Temple and Schur bounds for Mn₅ as an edge-capped cubane

Sites 1, 2, 5 are Mn³⁺ (s = 2); sites 3, 4 are Mn⁴⁺ (s = 3/2). H = Σ J Sᵢ·Sⱼ over 8 bonds (model values, cm⁻¹):
J = 60 on 1–3, 1–4, 2–3, 2–4
J = −20 on 3–4
J = 10 on 1–2
J = 4 on 1–5, 2–5
Bound E(S), the lowest energy of total spin S, and find the ground state's spin.

Bounds are rounded outwards (lower ones down, upper ones up), and the terms of Schur's sum are rounded up. Errors and differences come from the printed numbers.

With S(…) summing spins, H is H₀ = 10 S₁·S₂ − 20 S₃·S₄ + 60 S(1,2)·S(3,4) + 4 S(1,2,3,4)·S₅ plus V = −4 S₃·S₅ − 4 S₄·S₅. If S(1,2), S(3,4) and S(1,2,3,4) have spins a, b and c, H₀ has Kambe's levels ε = −25 a(a+1) − 40 b(b+1) + 28 c(c+1) + 2 S(S+1) + 3. Piece by piece,
  −4 S₃·S₅ ≥ −4×(3/2)×2 = −12
  −4 S₄·S₅ ≥ −4×(3/2)×2 = −12
So V ≥ −12 − 12 = −24.

By Weyl, a sector's nth level is at least its nth ε − 24; ρ is this bound for n = 2. Its first Kambe state has ⟨H⟩ = η ≥ E, where each bond of V adds J × projection factors × the dot product of the groups it joins. V's squared elements w to other states follow from 6j symbols, and only nonzero ones are listed. Temple gives E ≥ η − Σw/(ρ − η) if η < ρ. The Schur complement gives E ≥ L if L < ρ and Σ w/(ε − 24 − L) ≤ η − L.

S = 1, 36 multiplets: (a, b, c) = (4, 3, 1) at ε = −917, (4, 3, 2) at −805, (3, 3, 1) at −717, (4, 3, 3) at −637, …
  η = −917 − 4×(−3/4)×(−3) − 4×(−3/4)×(−3) = −935, and ρ = −829.
  To (4, 3, 2) at −805: w = (−4 − 4)²×27/16 = 108
  Temple: E ≥ −935 − 108/106 ≥ −936.019.
  Schur: L = −936.01 works, as 108/107.01 ≤ 1.0093 ≤ 1.01.

S = 2, 50 multiplets: (a, b, c) = (4, 3, 1) at ε = −909, (4, 3, 2) at −797, (3, 3, 0) at −765, (3, 3, 1) at −709, …
  η = −909 − 4×(−3/4)×(−1) − 4×(−3/4)×(−1) = −915, and ρ = −821.
  To (4, 3, 2) at −797: w = (−4 − 4)²×63/16 = 252
  Temple: E ≥ −915 − 252/94 ≥ −917.681.
  Schur: L = −917.609 works, as 252/96.609 ≤ 2.6085 ≤ 2.609.

S = 3, 52 multiplets: (a, b, c) = (4, 3, 1) at ε = −897, (4, 3, 2) at −785, (3, 3, 1) at −697, (4, 3, 3) at −617, …
  η = −897 − 4×(−3/4)×2 − 4×(−3/4)×2 = −885, and ρ = −809.
  To (4, 3, 2) at −785: w = (−4 − 4)²×9/2 = 288
  Temple: E ≥ −885 − 288/76 ≥ −888.790.
  Schur: L = −888.618 works, as 288/79.618 ≤ 3.6173 ≤ 3.618.

Diagonalization certifies −935.84867 ≤ E(1) ≤ −935.84866. Errors from that upper end, relative to η − E ≈ −935 + 935.84866 = 0.84866, with Schur and Ritz keeping the lowest Kambe states exactly:
  Weyl: ≥ −941 (607%)
  Temple: ≥ −936.019 (20%)
  1 state: ≥ −936.01 (19%), ≤ −935 (100%)
  2 to 3 states: ≥ −935.84886 (0.024%), ≤ −935.8469 (0.21%)
  5 states: ≥ −935.84867 (<0.01%), ≤ −935.84866 (<0.01%)
Second-order perturbation theory, −935 − 108/112 ≈ −935.964, is too low by 14% of η − E.

For other spins Weyl gives E(0) ≥ −833 from (4, 3, 2), E(4) ≥ −793 from (4, 3, 2), E(5) ≥ −605 from (4, 3, 3), and no less for the rest. So S = 1 is lowest, by between −917.609 + 935.84866 = 18.23966 and −915 + 935.84867 = 20.84867 cm⁻¹.